Ising model on the hcp lattice, with J₁, J₁′, J₂, J₃ and h

The infinite hcp lattice consists of the integer points (x, y, z) with x − y ≡ 0 mod 3 for even z and x − y ≡ 1 mod 3 for odd z, with metric R² = x² + xy + y² + 2z². Each site has a spin σ = ±1, and H = Σ J σᵢσⱼ − Σ h σᵢ, counting each pair once, with couplings labelled by symmetry class.

class | R² | example | pairs per site
1 | 3 | (0,0,0) to (1,1,0), Δz = 0 | 3
1′ | 3 | (0,0,0) to (1,0,1), Δz = ±1 | 3
2 | 6 | (0,0,0) to (0,2,1) | 3
3 | 8 | (0,0,0) to (0,0,2) | 1

Bound the ground-state energy per site, E₀, for (J₁, J₁′, J₂, J₃, h) = (3, −1, −1, −1, 9), (8, 6, 1, 2, 16), (4, 4, 2, −1, 51), (3, 2, 3, 1, 23) and (3, 1, 1, 1, 2).

With spatial averages M = ⟨σ⟩ and C = ⟨σᵢσⱼ⟩, the energy per site is E = 3J₁C₁ + 3J₁′C₁′ + 3J₂C₂ + J₃C₃ − hM. An inequality that holds in every state of a small cluster can be averaged over all the cluster's symmetry images. That makes it a linear constraint on these moments in any configuration, periodic or not. Below, a, b, c, … are the values on a cluster's sites, in order, and brackets give the classes of their pairs. Each step adds a constraint that the last optimum violates, and minimizes E again. The steps were picked from a wider search, with the final certificate known.

For (3, −1, −1, −1, 9), E = −9M + 9C₁ − 3C₁′ − 3C₂ − C₃. Term by term, E ≥ −25 at the moments (M, C₁, C₁′, C₂, C₃) = (1, −1, 1, 1, 1).
On the pair a (0,0,0), b (1,1,0) [in class 1], L₁ = ⟨(1−a)(1−b)⟩ = 1 − 2M + C₁ ≥ 0. It was −2 at the last optimum; now linear programming gives E ≥ −16 at (0, −1, 1, 1, 1).
On the right triangle a (0,0,0), b (1,1,0), c (0,2,1) [ab in class 1; bc in 1′; ac in 2], ⟨(a+b−c)²⟩ = 3 + 2C₁ − 2C₁′ − 2C₂ ≥ 1, as the sum is odd, so L₂ = 1 + C₁ − C₁′ − C₂ ≥ 0. It was −2; now E ≥ −10 at (0, −1, 1, −1, 1).
On (0,0,0), (1,1,0), (−1,2,0) [all pairs in class 1], (a+b+c)² ≥ 1 gives L₃ = 1 + 3C₁ ≥ 0. It was −2; now E ≥ −9 at (1/3, −1/3, 1, −1/3, 1).
On the tetrahedron a (0,0,0), b (1,1,0), c (−1,2,0), d (1,0,1) [ab, ac, bc in 1; ad, bd in 1′; cd in 2], ⟨(a+b+c−d−1)²⟩ = 5 − 4M + 6C₁ − 4C₁′ − 2C₂ ≥ 1, so L₄ = 2 − 2M + 3C₁ − 2C₁′ − C₂ ≥ 0. It was −4/3, but (1/3, −1/3, −1/3, 1, 1) still reaches −9.
On the regular tetrahedron a (2,−1,0), b (0,0,0), c (1,1,0), d (1,0,1) [ab, ac, bc in 1; ad, bd, cd in 1′], ⟨(a+b+c+d−1)²⟩ = 5 − 8M + 6C₁ + 6C₁′ ≥ 1, so L₅ = 2 − 4M + 3C₁ + 3C₁′ ≥ 0. It was −4/3; now E ≥ −17/2 at (1/2, 0, 0, 1, 1).
The certificate is E + 17/2 = (27/16)L₁ + (33/16)L₄ + (3/8)L₅ + (15/16)(1 − C₂) + (1 − C₃), in which no term is negative. From above, a search of periodic cells suggests σ = −1 only at (0,0,0), (0,2,1), with periods (0,0,2), (2,2,0), (−2,4,0) (8-site cell, D0₁₉ order). Per cell 12 of 24, 12 of 24, 0 of 24 and 0 of 8 pairs are antiparallel, which matches the optimum, so E₀ = −17/2.
Relative to the ordering energy (a uniformly random configuration’s energy minus this one’s), 17/2, the gap went 194%, 88%, 18%, 5.9%, 5.9%, 0, and dropping one constraint reopens it to 11% (L₁), 5.9% (L₄) or 5.9% (L₅). The simpler choice of σ = −1 only where x + y ≡ 0 mod 3 (6-site cell) has moments (1/3, −1/3, 1/9, 1/9, 1), so the certificate's nonzero term is 1 − C₂ = 8/9, and it lies (15/16)·(8/9) = 5/6 above the lower bound.

For (8, 6, 1, 2, 16), E = −16M + 24C₁ + 18C₁′ + 3C₂ + 2C₃. With L₁ to L₅, E ≥ −23 at (−1/2, −1/3, −1, −1, −1).
On the triangular bipyramid a (1,0,−1), b (2,−1,0), c (0,0,0), d (1,1,0), e (1,0,1) [bc, bd, cd in 1; ab, ac, ad, be, ce, de in 1′; ae in 3], ⟨(a+b+c+d+e)²⟩ = 5 + 6C₁ + 12C₁′ + 2C₃ ≥ 1, so L₆ = 2 + 3C₁ + 6C₁′ + C₃ ≥ 0. It was −6; now E ≥ −17 at (1/4, −1/3, 0, −1, −1).
On (0,0,0), (0,0,2) [in class 3], L₇ = ⟨(1−a)(1−b)⟩ = 1 − 2M + C₃ ≥ 0. It was −1/2; now E ≥ −83/5 at (1/5, −1/3, −1/15, −1, −3/5).
On the regular octahedron a (0,0,0), b (1,1,0), c (−1,2,0), d (1,0,1), e (−1,1,1), f (0,2,1) [ab, ac, bc, de, df, ef in 1; ad, ae, bd, bf, ce, cf in 1′; af, be, cd in 2], ⟨(a+b+c+d+e+f−1)²⟩ = 7 − 12M + 12C₁ + 12C₁′ + 6C₂ ≥ 1, so L₈ = 1 − 2M + 2C₁ + 2C₁′ + C₂ ≥ 0. It was −6/5; now E ≥ −13 at (1/5, −1/3, −1/15, 1/5, −3/5).
The certificate is E + 13 = 3L₃ + 2L₅ + L₆ + L₇ + 3L₈. Take σ = −1 only where 2x − z ≡ 0, 1 mod 5 (10-site cell). Per cell 20 of 30, 16 of 30, 12 of 30 and 8 of 10 pairs are antiparallel, which matches the optimum, so E₀ = −13.
Relative to the ordering energy, 13, the gap went 77%, 31%, 28%, 0, and dropping one constraint reopens it to 9.7% (L₃), 10% (L₅), 38% (L₆), 3.8% (L₇) or 28% (L₈). For general couplings the multipliers are (10J₁ − 6J₁′ − 2J₂ + 2J₃ − h)/10 on L₃, (J₁′ − 8J₂ − 2J₃ + h)/5 on L₅, (4J₁′ − 2J₂ + 2J₃ − h)/10 on L₆, (2J₂ + 8J₃ + h − 4J₁′)/10 on L₇ and 3J₂ on L₈. Varying h alone, the proof holds for 6 ≤ h ≤ 26. Below 6 the structure is beaten by σ = −1 only where 2x − z ≡ 0, 3, 5 mod 6 (6-site cell), with moments (0, −1/3, −1/9, −1/9, −1/3). Above 26 it is beaten by σ = −1 only where y + z ≡ 0 mod 3 (6-site cell), with moments (1/3, −1/3, 1/9, 1/9, −1/3).

For (4, 4, 2, −1, 51), E = −51M + 12C₁ + 12C₁′ + 6C₂ − C₃. With L₁ to L₈, E ≥ −46 at (1, 1, −1/3, −1/3, 1).
On (0,0,0), (1,0,1) [in class 1′], L₉ = ⟨(1−a)(1−b)⟩ = 1 − 2M + C₁′ ≥ 0. It was −4/3; now E ≥ −34 at (1, 1, 1, −1, 1).
On (0,0,0), (0,2,1) [in class 2], L₁₀ = ⟨(1−a)(1−b)⟩ = 1 − 2M + C₂ ≥ 0. It was −2; now E ≥ −53/2 at (1/2, 0, 0, 0, 1).
On a (0,0,0), b (1,1,0), c (−1,2,0), d (1,0,1), e (0,2,1) [ab, ac, bc, de in 1; ad, bd, be, ce in 1′; ae, cd in 2], ⟨(a+b+c+d+e−2)²⟩ = 9 − 20M + 8C₁ + 8C₁′ + 4C₂ ≥ 1, so L₁₁ = 2 − 5M + 2C₁ + 2C₁′ + C₂ ≥ 0. It was −1/2; now E ≥ −128/5 at (3/5, 1/5, 1/5, 1/5, 1).
On the sites of L₈, ⟨(a+b+c+d+e+f−3)²⟩ = 15 − 36M + 12C₁ + 12C₁′ + 6C₂ ≥ 1, so L₁₂ = 7 − 18M + 6C₁ + 6C₁′ + 3C₂ ≥ 0. It was −4/5; now E ≥ −25 at (2/3, 1/3, 1/3, 1/3, 1).
The certificate is E + 25 = (15/2)L₁ + (15/2)L₉ + (15/4)L₁₀ + (3/4)L₁₂ + (1 − C₃). Take σ = −1 only where 2x + 3z ≡ 1 mod 6 (6-site cell). Per cell 6 of 18, 6 of 18, 6 of 18 and 0 of 6 pairs are antiparallel, which matches the optimum, so E₀ = −25.
Relative to the ordering energy, 25, the gap went 84%, 36%, 6.0%, 2.4%, 0, and dropping one constraint reopens it to 5.0% (L₁), 20% (L₉), 20% (L₁₀) or 2.4% (L₁₂). As M = 2/3 − (1/2)L₁ − (1/2)L₉ − (1/4)L₁₀ + (1/12)L₁₂, any configuration within ε of E₀ has 2/3 − (1/15)ε ≤ M ≤ 2/3 + (1/9)ε.

For (3, 2, 3, 1, 23), E = −23M + 9C₁ + 6C₁′ + 9C₂ + C₃. With L₁ to L₁₂, E ≥ −12 at (1/3, −1/3, 1/3, −1/3, −1/3).
On a (1,0,−1), b (1,−2,0), c (2,−1,0), d (0,0,0), e (3,0,0), f (1,1,0), g (−1,2,0), k (1,0,1), add these lines, whose means follow the arrows:
  −2(b + c + d + e + f + g) − 3(a + k) → −18M
  bc + bd + cd + ce + cf + df + dg + ef + fg → 9C₁
  ac + ad + af + ck + dk + fk → 6C₁′
  ab + ae + ag + bk + ek + gk → 6C₂
  ak → C₃
Over 2⁸ states the least sum is −8, so L₁₃ = 8 − 18M + 9C₁ + 6C₁′ + 6C₂ + C₃ ≥ 0. It was −4/3; now E ≥ −11 at (0, −1/3, 1/3, −1, −1).
On (0,0,0), (0,2,1), (0,0,2) [ab, bc in 2; ac in 3], (a+b+c)² ≥ 1 gives L₁₄ = 1 + 2C₂ + C₃ ≥ 0. It was −2; now E ≥ −54/5 at (1/5, −1/3, 1/3, −3/5, 1/5).
On the sites of L₁₃, add:
  −2(a + b + c + d + e + f + g + k) → −16M
  2(cd + cf + df) + bc + bd + ce + dg + ef + fg → 12C₁
  ab + ae + ag + bk + ek + gk → 6C₂
  ak → C₃
Over 2⁸ states the least sum is −9, so L₁₅ = 9 − 16M + 12C₁ + 6C₂ + C₃ ≥ 0. It was −8/5; now E ≥ −43/4 at (1/4, −1/6, 1/6, −1/2, 0).
The certificate is E + 43/4 = (3/8)L₈ + 3L₁₀ + (7/8)L₁₃ + (3/32)L₁₄ + (1/32)L₁₅. Take σ = −1 only at (0,0,0), (0,3,0), (1,0,1), (1,1,2), (0,3,2), (0,2,3), with periods (2,2,0), (−2,4,0), (1,1,4) (16-site cell). Per cell 28 of 48, 20 of 48, 36 of 48 and 8 of 16 pairs are antiparallel, which matches the optimum, so E₀ = −43/4.
Relative to the ordering energy, 43/4, the gap went 12%, 2.3%, 0.47%, 0, and dropping one constraint reopens it to 2.3% (L₈), 28% (L₁₀), 5.4% (L₁₃), 1.0% (L₁₄) or 0.47% (L₁₅). For general couplings the multipliers are (6J₁ + 6J₁′ + 18J₂ − 12J₃ − 3h)/8 on L₈, (6J₂ − 2J₁ − J₁′ − 4J₃)/2 on L₁₀, (2J₁′ + 4J₃ + h − 2J₁ − 6J₂)/8 on L₁₃, (2J₁′ + 18J₂ + 20J₃ − 2J₁ − 3h)/32 on L₁₄ and (10J₁ − 10J₁′ + 6J₂ − 4J₃ − h)/32 on L₁₅. Varying h alone, the proof holds for 16 ≤ h ≤ 24. Below 16 the structure is beaten by σ = −1 only where x + y + z ≡ 0 mod 2 (4-site cell), with moments (0, −1/3, 1/3, −1, 1). Above 24 it is beaten by σ = −1 only at (2,1,−1), (0,0,0), (1,0,1), (1,3,1), (0,3,2), (0,2,3), (3,0,4), (1,1,4), with periods (2,2,0), (−2,4,0), (0,0,6) (24-site cell), with moments (1/3, −1/9, 2/9, −1/3, −1/3).

For (3, 1, 1, 1, 2), E = −2M + 9C₁ + 3C₁′ + 3C₂ + C₃. With L₁ to L₁₅, E ≥ −14/3 at (−2/3, −1/3, −1/3, −1, 1).
On the sites of L₁₃, add:
  bc + bd + cd + ce + cf + df + dg + ef + fg → 9C₁
  ac + ad + af + ck + dk + fk → 6C₁′
  ab + ae + ag + bk + ek + gk → 6C₂
  2ak → 2C₃
Over 2⁸ states the least sum is −5, so L₁₆ = 5 + 9C₁ + 6C₁′ + 6C₂ + 2C₃ ≥ 0. It was −4; now E ≥ −30/7 at (1/7, −1/3, 1/21, −1/7, −5/7).
The certificate is E + 30/7 = (25/14)L₃ + (1/7)L₇ + (6/7)L₈ + (3/7)L₁₄ + (3/14)L₁₆. Take σ = −1 only where 2x − z ≡ 0, 1, 4 mod 7 (14-site cell). Per cell 28 of 42, 20 of 42, 24 of 42 and 12 of 14 pairs are antiparallel, which matches the optimum, so E₀ = −30/7.
Relative to the ordering energy, 30/7, the gap went 8.9%, 0, and dropping one constraint reopens it to 34% (L₃), 1.1% (L₇), 2.7% (L₈), 1.6% (L₁₄) or 8.9% (L₁₆). The simpler choice of σ = −1 only where x + y + z ≡ 0 mod 2 (4-site cell) has moments (0, −1/3, 1/3, −1, 1), so the certificate's nonzero term is L₇ = 2, and it lies (1/7)·2 = 2/7 above the lower bound.

The searches whose results were kept took 1 s.